A ground-state bootstrap for a spin-½ chain with XXZ and X terms

Each site n ∈ ℤ has a spin ½, with Pauli matrices Xₙ, Yₙ, Zₙ, and

H = Σₙ [−XₙXₙ₊₁Zₙ₊₂ − Xₙ].

Without a trial state, bound ⟨Xₙ⟩ and the energy per site, e, in every translation-invariant ground state.

Bounds are rounded outwards (lower ones down, upper ones up). Widths and percentages come from the printed bounds.

A ground state is stationary and no local operator A can lower its energy, so ⟨[H, A]⟩ = 0 and ⟨A†[H, A]⟩ ≥ 0. Here

[H, Xₙ] = 2i(−Xₙ₋₂Xₙ₋₁Yₙ),
[H, Yₙ] = 2i(−Zₙ + Xₙ₋₂Xₙ₋₁Xₙ − Xₙ₋₁ZₙZₙ₊₁ − ZₙXₙ₊₁Zₙ₊₂),
[H, Zₙ] = 2i(Yₙ + Xₙ₋₁YₙZₙ₊₁ + YₙXₙ₊₁Zₙ₊₂).

A semidefinite program over locally translation-invariant density matrices on four spins gives only ⟨Xₙ⟩ ≥ −1. Each line adds one equation, or the real part of one inequality, rescaled and with its strings translated to the origin. It was picked for its gain and brevity, from up to 12 violated ones tried at that step. Its value at the previous optimum and the program's new bound follow. Any last steps that gained almost nothing are left out.
- A = Y₁Y₂ + 2iZ₁Y₂ − Z₁Z₂: ⟨8X₁ − 4X₁X₂ − 2X₁Z₂ + 4X₁X₂Z₃ + X₁X₃Z₄ − 2X₁X₂X₃Z₄⟩ ≥ 4 (was −12.00), and now ⟨Xₙ⟩ ≥ −0.096.
- A = Y₁X₂ + 2iZ₁X₂: ⟨5X₁ − 4X₁Z₂ + 6X₁X₂Z₃⟩ ≥ 4 (was 1.98), and now ⟨Xₙ⟩ ≥ −0.017.
- A = X₁Y₂: ⟨X₁Z₂ + Z₁Z₂ − X₁X₃ + X₁X₂Y₃Y₄ + X₁Z₂X₃Z₄⟩ = 0 (was −0.22), and now ⟨Xₙ⟩ ≥ −0.010.
- A = Z₁Y₂: ⟨Y₁Y₂ − Z₁Z₂ − Z₁Z₂X₃Z₄⟩ = 0 (was −0.20), and now ⟨Xₙ⟩ ≥ −0.005.

Starting afresh from ⟨Xₙ⟩ ≤ 1:
- A = Y₁X₂: ⟨Z₁X₂ + Z₁Z₃ − X₁X₂X₃X₄⟩ = 0 (was −1.00), and now ⟨Xₙ⟩ ≤ 0.900.
- A = X₁X₂ + Y₁Y₂ + Z₁Z₂: ⟨3X₁X₂Z₃ − X₁Z₂X₃ − X₁X₂Z₄ − X₁X₃Z₄⟩ ≥ 0 (was −0.14), and now ⟨Xₙ⟩ ≤ 0.895.

Starting afresh from e ≤ 1.339:
- A = Y₁Z₂ + 2Z₁Y₂ + 2iZ₁Z₂: ⟨26X₁ − 12X₁X₂ − 8X₁Z₂ − 4X₁Z₃ + 15X₁X₂Z₃ + 4X₁X₃Z₄ − 4X₁X₂X₃Z₄⟩ ≥ 12 (was −45.64), and now e ≤ 0.001.
- A = Z₁ − iY₁X₂ + 2Z₁X₂: ⟨2X₁ − Z₁ + 2X₁X₂ − 2X₁Z₂ + 2X₁Z₃ + 4X₁X₂Z₃⟩ ≥ 2 (was −2.00), and now e ≤ −0.237.
- A = Z₁ − iY₁Z₂ + 2Z₁Z₂: ⟨9X₁ − 2Z₁ + 4X₁Z₂ − 4X₁Z₃ + 13X₁X₂Z₃ − 4X₁X₂X₃Z₄⟩ ≥ 4 (was −1.12), and now e ≤ −0.322.

The state may be averaged over complex conjugation and over the Pauli strings that commute with H, which settles many equations. With the remaining ones that fit the window (for single strings A within it), and the inequalities of all A on k adjacent spins, the bounds are as follows. Widths are those of e, relative to the estimate |e| ≈ 1.29554 from the trial state below.

spins | k | equations | ⟨Xₙ⟩ | e | width / |e| | time
3 | 1 | 1 | −0.722 to 0.908 | −1.415 to 0.305 | 133% | 0.07 s
4 | 2 | 8 | 0.268 to 0.890 | −1.339 to −0.794 | 42% | 0.1 s
5 | 3 | 36 | 0.840 to 0.882 | −1.2967 to −1.258 | 3.0% | 1 s
6 | 3 | 153 | 0.859 to 0.872 | −1.2966 to −1.274 | 1.7% | 31 s

A matrix-product state of bond dimension 16 has ⟨Xₙ⟩ = 0.8712 and proves e ≤ −1.29554. On five spins:

conditions | ⟨Xₙ⟩
equations only | −0.882 to 0.882
equations, k = 1 | −0.670 to 0.882
equations, k = 2 | 0.451 to 0.882
equations, k = 3 | 0.840 to 0.882
e ≤ −1.29554 only | 0.828 to 0.895
equations, k = 3, e ≤ −1.29554 | 0.8633 to 0.8722

The interval from commutators, of width 0.042, is 1.6 times narrower than the one from the trial energy, of width 0.067. On five spins positivity alone gives e ≥ −1.3008, and commutators raise that to −1.2967, closing about 78% of its gap to −1.29554. Without a trial state, the best bounds are 0.859 ≤ ⟨Xₙ⟩ ≤ 0.872 and −1.2966 ≤ e ≤ −1.274. They come from the first table's row for six spins. The programs' certificates are not printed.